How a Zeeman field on C3 polarizes the rest of 4-chloropyridine

4-Chloropyridine, C₅H₄ClN, is the planar ring N–CH–CH–C(Cl)–CH–CH, numbered 1 to 6 in that order, with Cl7 on C4. The ring atoms lie on a circle in the yz plane, with z pointing from its centre to N1 and numbers increasing from +z towards +y, and outside bonds are radial. Its bonds, and their symmetric copies, are N1–C2 = 1.33, C2–C3 = 1.40, C3–C4 = 1.40, C4–Cl7 = 1.74 and C–H = 1.09 Å. Ĥ is the Coulomb Hamiltonian of 8 π electrons (50 more are frozen) in 7 orbitals: π₁² π₂² π₃² π₄² of Hartree–Fock (RHF) in cc-pVDZ, and the 3 virtual π combinations closest to the STO-3G space. Its rounded integrals define a finite-basis problem, not the continuum one. Energies are in Eh, with totals counted from E(RHF) = −705.631 Eh. The Fock levels are π₁ −0.567 (20% on C4), π₂ −0.499 (61% on Cl7), π₃ −0.373 (25% on C4), π₄ −0.360 (26% each on C3 and C5), π₅ 0.194 (35% on C4), π₆ 0.211 (26% each on C2 and C6) and π₇ 0.430. Percentages are uncertified weights of orbitals on atoms and, below, of vectors in excitations i → a of the RHF determinant (only the largest are listed).

ψ is the lowest of 260 ¹A₁ states (in C₂v), with energy E₀. Let O_b be the π spin S_z on atom b, in Löwdin-orthogonalized projections of the valence STO-3G functions. Adding −εO_a to Ĥ, where a is C3, changes ⟨O_b⟩ by εR_b to first order. Bound R_b, first when b is Cl7. Bounds are rounded outwards. Widths are taken from the printed bounds; other table entries, intermediate steps and diagnostics use unrounded values.

As an exception, the self-response's ratio to the uncoupled one comes from the printed numbers. Its range is rounded outwards.

R_b = 2⟨f|K⁻¹|g⟩, where K = Ĥ − E₀, and f and g are O_aψ and O_bψ, both triplets. An untimed diagonalization, then verified, supplies ψ and the gap in K ⪰ Δ for each symmetry in which f has a part:
symmetry | states | lowest state | Δ | f consists of | ‖f‖ | ‖g‖ | ⟨f, g⟩
³A₁ | 290 | 45% π₄ → π₆ | 0.187 | 47% π₄ → π₆ and 15% π₁ → π₇ | 0.2966 | 0.1032 | −0.0028
³B₂ | 298 | 54% π₄ → π₅ | 0.240 | 32% π₄ → π₇ and 22% π₁ → π₆ | 0.2669 | 0 | 0

For any x and y, with residuals r = f − Kx and s = g − Ky, J = ⟨f, y⟩ + ⟨x, s⟩ is off by ⟨r|K⁻¹|s⟩. As ‖2K⁻¹ − 1/Δ‖ ≤ 1/Δ, R_b lies in 2J + (⟨r, s⟩ ± ‖r‖‖s‖)/Δ, summed over symmetries (Barnsley–Robinson). With x = y = 0 this is (−0.002771 ± 0.2966×0.1032)/0.187 ≈ [−0.18, 0.15]. Taking x = f/ω, with f's mean excitation energy ω = 0.255 and 0.317, and y likewise, gives −0.0291 + (−0.0001556 ± 0.1557×0.02126)/0.187 ≈ [−0.048, −0.012]. Later rows make J stationary in larger spaces: the span of O_cψ over all atoms c, or excitations of the determinant. Widths are relative to the uncertified R_b = −0.0335.
x and y | dimension | ms | 2J | centre shift | ± | R_b | relative width | R_a
x = y = 0 | 0 | 3 | 0 | −0.015 | 0.164 | [−0.18, 0.15] | 985% | [0.00, 1.54]
x ∝ f, y ∝ g | 2 | 4 | −0.0291 | −0.0008 | 0.0177 | [−0.048, −0.012] | 107% | [1.13, 1.46]
span of all O_cψ | 6 | 4 | −0.0289 | −0.0059 | 0.0154 | [−0.051, −0.019] | 96% | [1.16, 1.48]
singles | 12 | 5 | −0.024 | −0.02 | 0.108 | [−0.16, 0.07] | 687% | [0.89, 2.25]
up to doubles | 96 | 3 | −0.024 | −0.02 | 0.097 | [−0.15, 0.06] | 627% | [1.00, 2.24]
up to triples | 312 | 5 | −0.0332 | −0.0014 | 0.008 | [−0.043, −0.026] | 51% | [1.26, 1.39]
up to quadruples | 510 | 8 | −0.03322 | −0.00128 | 0.0043 | [−0.0388, −0.0302] | 26% | [1.269, 1.335]
up to quintuples | 582 | 10 | −0.0334798 | 0.0000094 | 0.0000095 | [−0.033480, −0.033460] | 0.060% | [1.276207, 1.276242]

Pooling the symmetries, with one gap and total norms, would make the doubles' interval 1.2 times as wide. The 6 vectors made from the correlated ψ give an interval 6.6 times narrower than the 96 excitations of the determinant.

For all atoms, beside the uncertified sum over uncoupled RHF orbitals:
b | bonds from C3 | ⟨f, g⟩ | uncoupled | x ∝ f, y ∝ g | span of all O_cψ | up to quintuples | first of all the trial spaces to fix the sign
C3 | 0 | 0.1592 | 0.372 | [1.13, 1.46] | [1.16, 1.48] | [1.276207, 1.276242] | x ∝ f, y ∝ g
C2 | 1 | −0.0808 | −0.149 | [−0.87, −0.55] | [−0.89, −0.57] | [−0.693599, −0.693576] | x ∝ f, y ∝ g
C4 | 1 | −0.0786 | −0.144 | [−0.85, −0.53] | [−0.86, −0.57] | [−0.677998, −0.677940] | x ∝ f, y ∝ g
N1 | 2 | 0.0164 | 0.005 | [0.15, 0.45] | [0.19, 0.49] | [0.311070, 0.311098] | x ∝ f, y ∝ g
C5 | 2 | 0.0168 | 0.004 | [0.18, 0.50] | [0.19, 0.51] | [0.317356, 0.317391] | x ∝ f, y ∝ g
Cl7 | 2 | −0.0028 | −0.009 | [−0.048, −0.012] | [−0.051, −0.019] | [−0.033480, −0.033460] | x ∝ f, y ∝ g
C6 | 3 | −0.0302 | −0.079 | [−0.66, −0.34] | [−0.69, −0.38] | [−0.499666, −0.499644] | x ∝ f, y ∝ g

Alternation of the sign with the number of bonds provably fails at Cl7. By the best bounds on R_a, the self-response is 3.43 to 3.44 times the uncoupled one.